30 free fermions in a polyomino of 14 squares

· · A · ·
B C D E ·
F · G H I
J K L M N

A to N are unit squares. Spinless fermions fill the lowest 30 levels λₙ of the continuum −∇² in their union, which has hard walls. Bound each level and the total energy. Do these levels obey Pólya's conjecture?

Bounds are rounded outwards (lower ones down, upper ones up), and the levels' ratios to Pólya's bound are rounded down. Gaps and percentages come from the printed bounds.

With area 14, the Li–Yau bound on the sum is 2π×30²/14 ≥ 403.9. Cutting the region into rectangles, and freeing each side that isn't entirely wall, lowers every level. A rectangle's levels are π² times the sum of (half-waves/length)² along x and y:

piece | size | hard on | levels/π²
A | 1×1 | left, right, top | 1 + (1/2)² = 5/4; too high: 1 + (3/2)² = 13/4
BFJ | 1×3 | left, bottom, top | (1/2)² + (1/3)² = 13/36; (1/2)² + (2/3)² = 25/36; (1/2)² + 1 = 5/4; (1/2)² + (4/3)² = 73/36; (3/2)² + (1/3)² = 85/36; too high: (3/2)² + (2/3)² = 97/36
C, K | 1×1 | bottom, top | 0 + 1 = 1; 1 + 1 = 2; too high: 0 + 2² = 4
DEGHLM | 2×3 | bottom | 0 + (1/6)² = 1/36; 0 + (1/2)² = 1/4; (1/2)² + (1/6)² = 5/18; (1/2)² + (1/2)² = 1/2; 0 + (5/6)² = 25/36; (1/2)² + (5/6)² = 17/18; 1 + (1/6)² = 37/36; 1 + (1/2)² = 5/4; 0 + (7/6)² = 49/36; (1/2)² + (7/6)² = 29/18; 1 + (5/6)² = 61/36; 0 + (3/2)² = 9/4; (3/2)² + (1/6)² = 41/18; 1 + (7/6)² = 85/36; (1/2)² + (3/2)² = 5/2; (3/2)² + (1/2)² = 5/2; too high: (3/2)² + (5/6)² = 53/18
IN | 1×2 | right, bottom, top | (1/2)² + (1/2)² = 1/2; (1/2)² + 1 = 5/4; (1/2)² + (3/2)² = 5/2; (3/2)² + (1/2)² = 5/2; too high: (3/2)² + 1 = 13/4

Hard partitions raise every level:

piece | size | levels/π²
A, K | 1×1 | 1 + 1 = 2; too high: 1 + 2² = 5
BFJ | 1×3 | 1 + (1/3)² = 10/9; 1 + (2/3)² = 13/9; 1 + 1 = 2; 1 + (4/3)² = 25/9; 1 + (5/3)² = 34/9; 2² + (1/3)² = 37/9; too high: 2² + (2/3)² = 40/9
CDE | 3×1 | (1/3)² + 1 = 10/9; (2/3)² + 1 = 13/9; 1 + 1 = 2; (4/3)² + 1 = 25/9; (5/3)² + 1 = 34/9; (1/3)² + 2² = 37/9; too high: (2/3)² + 2² = 40/9
GHILMN | 3×2 | (1/3)² + (1/2)² = 13/36; (2/3)² + (1/2)² = 25/36; (1/3)² + 1 = 10/9; 1 + (1/2)² = 5/4; (2/3)² + 1 = 13/9; 1 + 1 = 2; (4/3)² + (1/2)² = 73/36; (1/3)² + (3/2)² = 85/36; (2/3)² + (3/2)² = 97/36; (4/3)² + 1 = 25/9; (5/3)² + (1/2)² = 109/36; 1 + (3/2)² = 13/4; (5/3)² + 1 = 34/9; (4/3)² + (3/2)² = 145/36; (1/3)² + 2² = 37/9; 2² + (1/2)² = 17/4; too high: (2/3)² + 2² = 40/9

Crouzeix–Raviart levels μₙ on triangles of diameter at most h give 1/λₙ ≤ 1/μₙ + (0.1893h)² (Liu). This proves λ₃₄ ≥ 39.8, which lets the Lehmann–Goerisch method turn 33 piecewise polynomial Ritz functions into lower bounds. Level by level, there are four lower bounds and two upper ones:

n | ≥ cut | ≥ enclosing 5×4 box | ≥ Liu | ≥ Lehmann | ≤ Ritz | ≤ partitioned
1 | 0.27 | 1.01 | 2.59 | 2.6126 | 2.6127 | 3.57
2 | 2.46 | 2.19 | 5.04 | 5.0812 | 5.0813 | 6.86
3 | 2.74 | 2.86 | 6.52 | 6.5661 | 6.5662 | 10.97
4 | 3.56 | 4.04 | 8.39 | 8.4781 | 8.4782 | 10.97
5 | 4.93 | 4.16 | 9.01 | 9.0995 | 9.0996 | 10.97
6 | 4.93 | 5.94 | 9.78 | 9.8759 | 9.8760 | 12.34
7 | 6.85 | 6.02 | 11.14 | 11.2177 | 11.2178 | 14.26
8 | 6.85 | 6.93 | 11.58 | 11.6701 | 11.6702 | 14.26
9 | 9.32 | 7.13 | 12.14 | 12.2310 | 12.2311 | 14.26
10 | 9.86 | 8.78 | 13.45 | 13.5437 | 13.5438 | 19.74
11 | 9.86 | 9.10 | 14.91 | 15.0187 | 15.0188 | 19.74
12 | 10.14 | 10.26 | 15.70 | 15.8161 | 15.8162 | 19.74
13 | 12.33 | 10.48 | 16.54 | 16.6676 | 16.6677 | 19.74
14 | 12.33 | 11.44 | 19.05 | 19.2245 | 19.2246 | 19.74
15 | 12.33 | 11.86 | 19.30 | 19.4894 | 19.4895 | 20.02
16 | 12.33 | 12.33 | 19.60 | 19.7392 | 19.7393 | 23.31
17 | 13.43 | 13.42 | 20.57 | 20.7955 | 20.7957 | 26.60
18 | 15.90 | 14.82 | 23.56 | 23.8225 | 23.8227 | 27.42
19 | 16.72 | 15.42 | 23.80 | 24.0506 | 24.0508 | 27.42
20 | 19.73 | 15.81 | 24.53 | 24.7983 | 24.7986 | 27.42
21 | 19.73 | 16.18 | 26.60 | 26.9180 | 26.9184 | 29.89
22 | 20.01 | 16.67 | 27.30 | 27.6465 | 27.6468 | 32.08
23 | 22.20 | 17.00 | 28.15 | 28.5324 | 28.5328 | 37.29
24 | 22.48 | 18.97 | 29.06 | 29.4076 | 29.4082 | 37.29
25 | 23.30 | 19.73 | 29.83 | 30.2660 | 30.2666 | 37.29
26 | 23.30 | 19.76 | 31.87 | 32.3382 | 32.3393 | 39.76
27 | 24.67 | 19.96 | 33.50 | 34.0475 | 34.0491 | 40.58
28 | 24.67 | 21.73 | 33.99 | 34.6313 | 34.6332 | 40.58
29 | 24.67 | 21.81 | 34.41 | 34.9549 | 34.9575 | 40.58
30 | 24.67 | 22.60 | 36.08 | 36.6725 | 36.6764 | 41.95

Below, bracketing sums the cut and partitioned columns, and the finer Liu row and the last row sum theirs. The other rows are separate runs. Rows with a polynomial degree use Lehmann–Goerisch and Ritz, on meshes that are plain or graded towards the re-entrant corners. Liu's totals are compared with the last upper bound.

method | size | total ≥ | total ≤ | gap/upper | time
bracketing | 6 and 5 pieces | 416 | 727 | 43% | –
Liu, h = 0.35 | 628 edges | 515.6 | – | 15% | 0.1 s
Liu, h = 0.088 | 10576 edges | 597.9 | – | 1.2% | 2.5 s
degree 2 | 180 functions | no bound, as Ritz value 33 is 43.22 | 641.5 | – | 20 ms
degree 3 | 438 functions | 554 | 609 | 9.0% | 70 ms
degree 3, graded | 1152 functions | 580 | 607 | 4.4% | 0.2 s
degree 5, graded | 5350 functions | 605.213 | 605.230 | 0.0028% | 1.0 s

Pólya's λₙ ≥ 4πn/14 holds for all 30: in order, the levels are at least 2.91, 2.83, 2.43, 2.36, 2.02, 1.83, 1.78, 1.62, 1.51, 1.50, 1.52, 1.46, 1.42, 1.52, 1.44, 1.37, 1.36, 1.47, 1.41, 1.38, 1.42, 1.40, 1.38, 1.36, 1.34, 1.38, 1.40, 1.37, 1.34, 1.36 times as high. Summed, it would give 417.3, or 69% of the last upper bound.